A ground-state bootstrap for the cluster–Ising chain

Each site n ∈ ℤ has a spin ½, with Pauli matrices Xₙ, Yₙ, Zₙ, and

H = Σₙ [−XₙZₙ₊₁Xₙ₊₂ + 2 YₙYₙ₊₁].

Without a trial state, bound ⟨XₙZₙ₊₁Xₙ₊₂⟩ and the energy per site, e, in every translation-invariant ground state.

Bounds are rounded outwards (lower ones down, upper ones up). Widths and percentages come from the printed bounds.

A ground state is stationary and no local operator A can lower its energy, so ⟨[H, A]⟩ = 0 and ⟨A†[H, A]⟩ ≥ 0. Here

[H, Xₙ] = 2i(−2Yₙ₋₁Zₙ − 2ZₙYₙ₊₁ − Xₙ₋₁YₙXₙ₊₁),
[H, Yₙ] = 2i(−Xₙ₋₂Zₙ₋₁Zₙ + Xₙ₋₁XₙXₙ₊₁ − ZₙZₙ₊₁Xₙ₊₂),
[H, Zₙ] = 2i(2Yₙ₋₁Xₙ + 2XₙYₙ₊₁ + Xₙ₋₂Zₙ₋₁Yₙ + YₙZₙ₊₁Xₙ₊₂).

A semidefinite program over locally translation-invariant density matrices on three spins gives only ⟨XₙZₙ₊₁Xₙ₊₂⟩ ≥ −1. Each line adds one equation, or the real part of one inequality, rescaled and with its strings translated to the origin. It was picked for its gain and brevity, from up to 12 violated ones tried at that step. Its value at the previous optimum and the program's new bound follow. Any last steps that gained almost nothing are left out.
- A = Y₁Y₂: ⟨X₁Z₂X₃⟩ ≥ 0 (was −1.00), and now ⟨XₙZₙ₊₁Xₙ₊₂⟩ ≥ −0.001.

Starting afresh from e ≤ 3.001:
- A = X₂ + 2iY₁Z₂: ⟨20Y₁Y₂ + 8Y₁Y₃ − 13X₁Z₂X₃ − 4Z₁X₂X₃⟩ ≤ −8 (was 45.00), and now e ≤ 0.236.
- A = X₁Z₂ − Z₁X₂: ⟨4Y₁Y₂ − 4Y₁Y₃ − X₁Z₂X₃⟩ ≤ 0 (was 4.24), and now e ≤ −0.307.
- A = Z₂ − iY₁X₂: ⟨4Y₁Y₂ + 2Y₁Y₃ − X₁X₂Z₃ − 2X₁Z₂X₃⟩ ≤ −2 (was −0.85), and now e ≤ −0.499.
The short conditions tried left ⟨XₙZₙ₊₁Xₙ₊₂⟩ ≤ 1 almost or wholly unchanged.

The state may be averaged over complex conjugation and over the Pauli strings that commute with H, which settles many equations. With the remaining ones that fit the window (for single strings A within it), and the inequalities of all A on k adjacent spins, the bounds are as follows. Widths are those of e, relative to the estimate |e| ≈ 2.12708 from the trial state below.

spins | k | equations | ⟨XₙZₙ₊₁Xₙ₊₂⟩ | e | width / |e| | time
3 | 2 | 0 | −0.001 to 1 | −3.001 to −0.629 | 112% | 0.08 s
4 | 2 | 0 | −0.001 to 0.998 | −2.237 to −0.629 | 76% | 0.09 s
5 | 3 | 0 | 0.091 to 0.878 | −2.237 to −1.206 | 48% | 0.2 s
6 | 4 | 16 | 0.183 to 0.636 | −2.237 to −1.467 | 36% | 2 s
7 | 4 | 56 | 0.195 to 0.565 | −2.155 to −1.578 | 27% | 21 s

A matrix-product state of bond dimension 32 has ⟨XₙZₙ₊₁Xₙ₊₂⟩ = 0.2587 and proves e ≤ −2.12708. On seven spins:

conditions | ⟨XₙZₙ₊₁Xₙ₊₂⟩
equations only | −0.838 to 0.838
equations, k = 1 | −0.001 to 0.838
equations, k = 2 | −0.001 to 0.838
equations, k = 3 | 0.115 to 0.573
equations, k = 4 | 0.195 to 0.565
e ≤ −2.12708 only | 0.188 to 0.479
equations, k = 4, e ≤ −2.12708 | 0.247 to 0.362

The interval from commutators, of width 0.370, is 1.3 times wider than the one from the trial energy, of width 0.291. On seven spins positivity alone gives e ≥ −2.155, and commutators add nothing to these digits. Without a trial state, the best bounds are 0.195 ≤ ⟨XₙZₙ₊₁Xₙ₊₂⟩ ≤ 0.565 and −2.155 ≤ e ≤ −1.578. They come from the first table's row for seven spins. The programs' certificates are not printed.